Ising model on the stuffed kagome lattice, with J₁, J₁′, J₂, J₃ and J₃″

The infinite stuffed kagome lattice consists of the integer points (x, y), of type A where x and y are both even and B elsewhere, with metric R² = x² + xy + y². Each site has a spin σ = ±1, and H = Σ J σᵢσⱼ, counting each pair once, with couplings labelled by symmetry class.

class | R² | example | pairs per site
1 | 1 | (0,0) to (1,0), A–B | 3/2
1′ | 1 | (1,0) to (0,1), B–B | 3/2
2 | 3 | (0,0) to (1,1), A–B | 3/2
3 | 4 | (0,1) to (2,1), B–B, ends share no class-1 neighbours | 3/2
3″ | 4 | (−1,0) to (1,0), B–B, ends share 1 class-1 neighbour | 3/4

Bound the ground-state energy per site, E₀, for (J₁, J₁′, J₂, J₃, J₃″) = (−4, 2, 2, −1, 1), (10, 5, −1, −2, 1), (3, −1, −3, 1, −2), (−4, 2, 1, −2, 2) and (4, −2, −1, 1, 2).

With spatial averages C = ⟨σᵢσⱼ⟩, the energy per site is E = (3/2)J₁C₁ + (3/2)J₁′C₁′ + (3/2)J₂C₂ + (3/2)J₃C₃ + (3/4)J₃″C₃″. An inequality that holds in every state of a small cluster can be averaged over all the cluster's symmetry images. That makes it a linear constraint on these moments in any configuration, periodic or not. Below, a, b, c, … are the values on a cluster's sites, in order, and brackets give the classes of their pairs. Each step adds a constraint that the last optimum violates, and minimizes E again. The steps were picked from a wider search, with the final certificate known.

For (−4, 2, 2, −1, 1), E = −6C₁ + 3C₁′ + 3C₂ − (3/2)C₃ + (3/4)C₃″. Term by term, E ≥ −57/4 at the moments (C₁, C₁′, C₂, C₃, C₃″) = (1, −1, −1, 1, −1).
On the equilateral triangle a (0,0), b (1,0), c (0,1) [ab, ac in class 1; bc in 1′], ⟨(b+c−a)²⟩ = 3 − 4C₁ + 2C₁′ ≥ 1, as the sum is odd, so L₁ = 1 − 2C₁ + C₁′ ≥ 0. It was −2 at the last optimum; now linear programming gives E ≥ −33/4 at (1, 1, −1, 1, −1).
On the right triangle a (0,0), b (−2,1), c (0,1) [ac in 1; ab in 2; bc in 3], (a+b−c)² ≥ 1 gives L₂ = 1 − C₁ + C₂ − C₃ ≥ 0. It was −2; now E ≥ −27/4 at (0, −1, −1, 0, −1).
On (0,0), (1,0), (1,1) [ab in 1; bc in 1′; ac in 2], (a+b+c)² ≥ 1 gives L₃ = 1 + C₁ + C₁′ + C₂ ≥ 0. It was −1; now E ≥ −25/4 at (1/3, −1/3, −1, −1/3, −1).
On (−1,0), (0,0), (1,0) [ab, bc in 1; ac in 3″], (a−b+c)² ≥ 1 gives L₄ = 1 − 2C₁ + C₃″ ≥ 0. It was −2/3; now E ≥ −23/4 at (1/3, −1/3, −1, −1/3, −1/3).
The certificate is E + 23/4 = 2L₁ + (3/2)L₂ + L₃ + (3/4)L₄ + (1/2)(1 + C₂), in which no term is negative. From above, a search of periodic cells suggests σ = +1 only at (0,0), (0,1), (3,1), (0,2), (1,2), with periods (2,2), (−2,4) (12-site √3×√3 cell). Per cell 6 of 18, 12 of 18, 18 of 18, 12 of 18 and 6 of 9 pairs are antiparallel, which matches the optimum, so E₀ = −23/4.
Relative to the ordering energy (a uniformly random configuration’s energy minus this one’s), 23/4, the gap went 148%, 43%, 17%, 8.7%, 0, and dropping one constraint reopens it to 70% (L₁), 35% (L₂), 17% (L₃) or 8.7% (L₄). For general couplings the multipliers are (J₁′ + J₃ − J₁ − J₃″)/2 on L₁, −3J₃/2 on L₂, (J₁ + 2J₁′ − J₃ + J₃″)/2 on L₃, 3J₃″/4 on L₄ and (3J₂ + 4J₃ − J₁ − 2J₁′ − J₃″)/2 on (1 + C₂). Varying J₃″ alone, the proof holds for 0 ≤ J₃″ ≤ 2.

For (10, 5, −1, −2, 1), E = 15C₁ + (15/2)C₁′ − (3/2)C₂ − 3C₃ + (3/4)C₃″. With L₁ to L₄, E ≥ −111/4 at (−1, −1, 1, 1, −1).
On the sites of L₁, (a+b+c)² ≥ 1 gives L₅ = 1 + 2C₁ + C₁′ ≥ 0. It was −2; now E ≥ −51/4 at (−1, 1, 1, 1, −1).
On (1,0), (3,0), (1,2) [ac, bc in 3; ab in 3″], (a+b−c)² ≥ 1 gives L₆ = 1 − 2C₃ + C₃″ ≥ 0. It was −2; now E ≥ −45/4 at (−1, 1, 1, 1, 1).
On the sites of L₂, (a−b+c)² ≥ 1 gives L₇ = 1 + C₁ − C₂ − C₃ ≥ 0. It was −2; now E ≥ −39/4 at (0, −1, 1, 0, −1).
On (1,0), (0,1), (1,1) [all pairs in class 1′], (a+b+c)² ≥ 1 gives L₈ = 1 + 3C₁′ ≥ 0. It was −2; now E ≥ −37/4 at (−1/3, −1/3, 2/3, 0, −1).
The certificate is E + 37/4 = (27/4)L₅ + (3/4)L₆ + (3/2)L₇ + (1/4)L₈. Take σ = −1 only where x ≡ 1 mod 2 (4-site cell). Per cell 4 of 6, 4 of 6, 4 of 6, 0 of 6 and 0 of 3 pairs are antiparallel, and the moments are (−1/3, −1/3, −1/3, 1, 1), so E₀ = −37/4.
Relative to the ordering energy, 37/4, the gap went 200%, 38%, 22%, 5.4%, 0, and dropping one constraint reopens it to 92% (L₅), 16% (L₆), 22% (L₇) or 5.4% (L₈).

For (3, −1, −3, 1, −2), E = (9/2)C₁ − (3/2)C₁′ − (9/2)C₂ + (3/2)C₃ − (3/2)C₃″. With L₁ to L₈, E ≥ −27/2 at (−1, 1, 1, −1, 1).
On the sites of L₃, (a+b−c)² ≥ 1 gives L₉ = 1 + C₁ − C₁′ − C₂ ≥ 0. It was −2; now E ≥ −17/2 at (−1/3, −1/3, 1, −1, 1).
On the sites of L₂, (b+c−a)² ≥ 1 gives L₁₀ = 1 − C₁ − C₂ + C₃ ≥ 0. It was −2/3; now E ≥ −15/2 at (−1/2, 0, 1/2, −1, 1).
The certificate is E + 15/2 = (3/2)L₅ + 3L₉ + (3/2)L₁₀ + (3/2)(1 − C₃″). Take σ = +1 only at (0,0), (1,1), (2,1), (1,2), (3,2), (2,3), (3,3), with periods (4,0), (0,4) (16-site 2×2 cell). Per cell 18 of 24, 12 of 24, 6 of 24, 24 of 24 and 0 of 12 pairs are antiparallel, which matches the optimum, so E₀ = −15/2.
Relative to the ordering energy, 15/2, the gap went 80%, 13%, 0, and dropping one constraint reopens it to 13% (L₅), 80% (L₉) or 13% (L₁₀). The simpler choice of σ = −1 only where x − y ≡ 0 mod 3 (12-site √3×√3 cell) has moments (−1/3, −1/3, 1, −1/3, −1/3), so the certificate's nonzero term is 1 − C₃″ = 4/3, and it lies (3/2)·(4/3) = 2 above the lower bound.

For (−4, 2, 1, −2, 2), E = −6C₁ + 3C₁′ + (3/2)C₂ − 3C₃ + (3/2)C₃″. With L₁ to L₁₀, E ≥ −5 at (1/3, −1/3, −1/3, 1/3, −1/3).
On a (1,0), b (2,0), c (3,0), d (0,1), e (1,2) [ab, bc in 1; ad in 1′; bd, be in 2; de in a further class 2′, with R² = 3; ae, ce in 3; ac in 3″; cd in a further class 4′, with R² = 7], ⟨(a−b+c+d−e)²⟩ = 5 − 4C₁ + 2C₁′ − 4C₃ + 2C₃″ − 2C₂′ + 2C₄′ ≥ 1, so 2 − 2C₁ + C₁′ − 2C₃ + C₃″ − C₂′ + C₄′ ≥ 0. On a (0,−1), b (1,−1), c (0,0), d (1,0), e (−2,1), f (0,1) [ac, bc, cd, cf in 1; ab, bd, df in 1′; ce in 2; ad, bf in 2′; ae, ef in 3; af in 3″; be, de in 4′], ⟨(a+b−2c+d−e+f)²⟩ = 9 − 16C₁ + 6C₁′ + 4C₂ − 4C₃ + 2C₃″ + 4C₂′ − 4C₄′ ≥ 1, so 4 − 8C₁ + 3C₁′ + 2C₂ − 2C₃ + C₃″ + 2C₂′ − 2C₄′ ≥ 0. Adding these two with weights 2 and 1 cancels C₂′ and C₄′ and leaves L₁₁ = 8 − 12C₁ + 5C₁′ + 2C₂ − 6C₃ + 3C₃″ ≥ 0. It was −4/3; now E ≥ −9/2 at (1/3, −1/3, −2/3, 0, −1/3).
The certificate is E + 9/2 = (3/4)L₂ + (3/8)L₄ + (3/8)L₈ + (3/8)L₁₁. Take σ = −1 only at (0,0), (1,0), (2,0), (0,1), (2,1), (1,3), (0,5), (1,5), with periods (2,2), (4,−4) (16-site cell). Per cell 8 of 24, 16 of 24, 20 of 24, 12 of 24 and 8 of 12 pairs are antiparallel, which matches the optimum, so E₀ = −9/2.
Relative to the ordering energy, 9/2, the gap went 11%, 0, and dropping one constraint reopens it to 3.7% (L₂), 3.7% (L₄), 3.0% (L₈) or 11% (L₁₁). For general couplings the multipliers are (3J₃ − 3J₁ − 3J₃″)/4 on L₁, (9J₂ + 3J₃)/4 on L₂, (9J₂ + 9J₃ + 6J₃″)/8 on L₄, (2J₁ + 4J₁′ + 5J₂ + 3J₃ + 2J₃″)/8 on L₈ and (−3J₂ − 3J₃)/8 on L₁₁. Varying J₁′ alone, the proof holds for J₁′ ≥ 5/4. Below 5/4 the structure is beaten by σ = +1 everywhere, with moments (1, 1, 1, 1, 1).

For (4, −2, −1, 1, 2), E = 6C₁ − 3C₁′ − (3/2)C₂ + (3/2)C₃ + (3/2)C₃″. With L₁ to L₁₁, E ≥ −21/2 at (−1, 1, −1, −1, −1).
On (0,1), (1,1), (2,1) [ab, bc in 1′; ac in 3], (a−b+c)² ≥ 1 gives L₁₂ = 1 − 2C₁′ + C₃ ≥ 0. It was −2; now E ≥ −57/8 at (−3/4, 1/2, −1/4, 0, −1).
On the sites of L₄, (a+b+c)² ≥ 1 gives L₁₃ = 1 + 2C₁ + C₃″ ≥ 0. It was −3/2; now E ≥ −21/4 at (−1/2, 0, 1/2, −1, 0).
On the sites of L₆, (a+b+c)² ≥ 1 gives L₁₄ = 1 + 2C₃ + C₃″ ≥ 0. It was −1; now E ≥ −51/10 at (−3/5, 1/5, 1/5, −3/5, 1/5).
On a (1,0), b (2,0), c (3,0), d (0,1), e (1,2) [ab, bc in 1; ad in 1′; bd, be in 2; de in 2′; ae, ce in 3; ac in 3″; cd in 4′], ⟨(a+b+c−d+e)²⟩ = 5 + 4C₁ − 2C₁′ + 4C₃ + 2C₃″ − 2C₂′ − 2C₄′ ≥ 1, so 2 + 2C₁ − C₁′ + 2C₃ + C₃″ − C₂′ − C₄′ ≥ 0. On a (0,−1), b (1,−1), c (0,0), d (1,0), e (−2,1), f (0,1) [ac, bc, cd, cf in 1; ab, bd, df in 1′; ce in 2; ad, bf in 2′; ae, ef in 3; af in 3″; be, de in 4′], ⟨(a+b+2c+d+e+f)²⟩ = 9 + 16C₁ + 6C₁′ + 4C₂ + 4C₃ + 2C₃″ + 4C₂′ + 4C₄′ ≥ 1, so 4 + 8C₁ + 3C₁′ + 2C₂ + 2C₃ + C₃″ + 2C₂′ + 2C₄′ ≥ 0. Adding these two with weights 2 and 1 cancels C₂′ and C₄′ and leaves L₁₅ = 8 + 12C₁ + C₁′ + 2C₂ + 6C₃ + 3C₃″ ≥ 0. It was −8/5; now E ≥ −69/14 at (−5/7, 3/7, −1/7, −1/7, 3/7).
The certificate is E + 69/14 = (9/28)L₅ + (12/7)L₉ + (6/7)L₁₂ + (33/28)L₁₃ + (3/28)L₁₅. Take σ = +1 only at (0,0), (2,0), (4,0), (5,0), (0,1), (1,1), (5,1), (1,2), (2,2), (4,2), (0,3), (0,4), with periods (6,−2), (2,4) (28-site √7×√7 cell). Per cell 36 of 42, 12 of 42, 24 of 42, 24 of 42 and 6 of 21 pairs are antiparallel, which matches the optimum, so E₀ = −69/14.
Relative to the ordering energy, 69/14, the gap went 113%, 45%, 6.5%, 3.5%, 0, and dropping one constraint reopens it to 2.4% (L₅), 28% (L₉), 17% (L₁₂), 18% (L₁₃) or 3.5% (L₁₅). As C₃″ = 3/7 − (11/7)L₅ + (2/7)L₉ − (6/7)L₁₂ + (4/7)L₁₃ + (1/7)L₁₅, any configuration within ε of E₀ has 3/7 − (44/9)ε ≤ C₃″ ≤ 3/7 + (4/3)ε.

The searches whose results were kept took 0.2 s, with candidate clusters and inequalities already listed.